The four lowest ³D levels of Fe²²⁺, by Lehmann's method

Fe²²⁺ has four electrons around a clamped point nucleus of charge Z = 26. In the continuum, H = Σᵢ(pᵢ²/2 − 26/rᵢ) + Σᵢ<ⱼ 1/rᵢⱼ hartree. The sector ³D has spin 1, L = 2 and even parity, with multiplets at E₁ ≤ E₂ ≤ …. Enclose E₁, E₂, E₃ and E₄.

Bounds and ranges are rounded outwards (lower ends down, upper ends up), with c and η rounded up. Gaps and the last table's ranges come from the printed numbers.

For a large nuclear charge Z, first-order perturbation theory gives:
order as Z → ∞ | configuration | energy | at Z = 26
1 | 98.2% 1s²2s3d and 1.8% 1s²2p3p | −(85/72)Z² + 1.3399Z | −763.22
2 | 98.2% 1s²2p3p and 1.8% 1s²2s3d | −(85/72)Z² + 1.3922Z | −761.86
3 | 99.7% 1s²2s4d, 0.3% 1s²2p4p and traces of others | −(37/32)Z² + 1.2043Z | −750.31
4 | 99.7% 1s²2p4p, 0.3% 1s²2s4d and traces of others | −(37/32)Z² + 1.2675Z | −748.67
5 | almost pure 1s²2p4f | −(37/32)Z² + 1.2820Z | −748.29

Lehmann's method needs a proved count of the ³D levels below some ρ. Bazley's inequality 1/r₁₂ ≥ P(P r₁₂ P)⁻¹P gives solvable Hamiltonians below H, where P projects on pairs from a set of hydrogenic and compact Slater-type orbitals. All omitted orbitals of each l are lowered to the first of them (marked ≥) and feel no repulsion, so the lowest state that uses one is infinitely degenerate, and caps every bound.
orbitals | states | cap (core + omitted orbitals) | E₁ ≥ | E₂ ≥ | E₃ ≥ | E₄ ≥ | E₅ ≥
no repulsion | – | – | −798.056 | −798.056 | −781.625 | −781.625 | −781.625
1s–2s, 2p–4p, 3d–4d, 4f | 1080 | ²S + ≥5d at −753.263 | −769.989 | −768.825 | −756.932 | −755.298 | −754.631
1s–2s, 2p–4p, 3d–4d, 4f + 2 compact | 2127 | ²S + ≥5d at −749.805 | −766.532 | −765.470 | −753.475 | −752.054 | −751.428
1s–2s, 2p–4p, 3d–4d, 4f + 5 compact | 6174 | ²S + ≥5d at −748.866 | −765.564 | −764.286 | −752.527 | −750.996 | −750.438
1s–2s, 2p–4p, 3d–4d, 4f + 9 compact | 20113 | ²S + ≥5d at −748.480 | −765.117 | −763.713 | −752.116 | −750.504 | −750.019
1s–2s, 2p–5p, 3d–4d, 4f–5f + 9 compact | 34960 | ²S + ≥5d at −748.479 | −765.101 | −763.635 | −752.110 | −750.310 | −749.883
1s–2s, 2p–5p, 3d–4d, 4f–5f + 14 compact | 84187 | ²S + ≥5d at −748.230 | −764.776 | −763.360 | −751.821 | −750.069 | −749.703

From above, 550 Gaussians exp(−Σ aᵢⱼ rᵢ·rⱼ) times (uₓ + iu_y)(vₓ + iv_y), with u and v linear in the rᵢ, projected on ³D, give E₁ ≤ −764.051, E₂ ≤ −762.756, E₃ ≤ −750.974 and E₄ ≤ −749.429. E₁ and E₂ are at least 0.69 apart; E₂ and E₃ are at least 10 apart; E₃ and E₄ are at least 0.90 apart; E₄ and E₅ aren't yet separated. So exactly three levels lie below ρ = −750.069, and this method can't improve E₄ from below.

If (H − x)(H − ρ)/(H + c) is negative on a j-dimensional trial space, with H + c > 0, at least j levels lie between x and ρ. For normalized Ritz vectors ψᵢ with values Uᵢ, the inverse is needed only on Rᵢ = (H − Uᵢ)ψᵢ, and only from above (Goerisch). Split H into kinetic and potential energy, T + V. In this sector H ≥ −764.776, so a dilation gives 0.88T + V ≥ −764.776/0.88. Hence H + c ≥ 0.12(T + 400) for c = 918 ≥ 0.12 × 400 + 764.776/0.88. Heat kernels then give a matrix η ≥ ⟨Rᵢ,(T + 400)⁻¹Rⱼ⟩. As (ρ + c)/0.12 ≤ 1400, level i loses about 1400ηᵢᵢ/(ρ − Uᵢ) while that is well below the spacings. Otherwise a higher vector's loss can drag down the levels beneath it. The proved bounds solve the whole 3×3 problem, in ball arithmetic.
30 Gaussians (5.5 s): U = −762.964, −760.919, −749.800. The last isn't below ρ, so this count gives no lower bound.
90 Gaussians (33 s):
  U₁ = −763.955, ‖R₁‖² = 34100, η₁₁ = 0.0771, proved E₁ ≥ −828.9
  U₂ = −762.558, ‖R₂‖² = 41000, η₂₂ = 0.151, proved E₂ ≥ −777.9
  U₃ = −750.859, ‖R₃‖² = 35000, η₃₃ = 0.0823, proved E₃ ≥ −771.0
250 Gaussians (220 s):
  U₁ = −764.042, ‖R₁‖² = 12800, η₁₁ = 0.00941, proved E₁ ≥ −769.04
  U₂ = −762.747, ‖R₂‖² = 12900, η₂₂ = 0.00879, proved E₂ ≥ −764.79
  U₃ = −750.961, ‖R₃‖² = 13400, η₃₃ = 0.0128, proved E₃ ≥ −763.8
550 Gaussians (1400 s):
  U₁ = −764.051, ‖R₁‖² = 4990, loss ≈ 1400 × 0.00102/14.0 = 0.10, proved E₁ ≥ −764.154
  U₂ = −762.756, ‖R₂‖² = 4570, loss ≈ 1400 × 9.23×10⁻⁴/12.7 = 0.10, proved E₂ ≥ −762.858
  U₃ = −750.974, ‖R₃‖² = 5060, loss ≈ 1400 × 0.00142/0.905 = 2.2, proved E₃ ≥ −753.13

Lower bounds with 550 Gaussians, and gaps relative to binding energies of about 29.7, 28.4 and 16.7:
method | E₁ | E₂ | E₃
comparison Hamiltonian | −764.776 (2.4%) | −763.360 (2.1%) | −751.821 (5.1%)
Lehmann without the weight 1/(H + c) | −6332 (19000%) | −1127 (1300%) | −1118 (2200%)
one vector, ρ = the next comparison level | −765.80 (5.9%) | −762.873 (0.41%) | −753.14 (13%)
one vector, ρ = the bound just proved for the level above | −765.12 (3.6%) | −762.888 (0.46%) | −753.14 (13%)
all three vectors together | −764.154 (0.35%) | −762.858 (0.36%) | −753.13 (13%)
For E₁, moving ρ from −763.360 to −750.069 by including the higher vectors narrows the gap by a factor of 17.

The ³D continuum starts at the lowest ²S level of Fe²³⁺, which a separate calculation puts in [−734.32, −734.31]. The best enclosures follow, with each binding energy also written as 264.5/ν². The last two columns are the trial states', and uncertified.
i | Eᵢ | Eᵢ − E₁ | binding | ν | ⟨Σrᵢ⟩ | repulsion
1 | [−764.154, −764.051] | 0 | [29.73, 29.85] | [2.9767, 2.9828] | 0.811 | 33.17
2 | [−762.858, −762.756] | [1.19, 1.40] | [28.43, 28.55] | [3.0437, 3.0502] | 0.853 | 34.39
3 | [−751.821, −750.974] | [12.23, 13.18] | [16.65, 17.52] | [3.88, 3.99] | 1.27 | 29.98
4 | [−750.069, −749.429] | [13.98, 14.73] | [15.10, 15.76] | [4.096, 4.186] | 1.31 | 31.43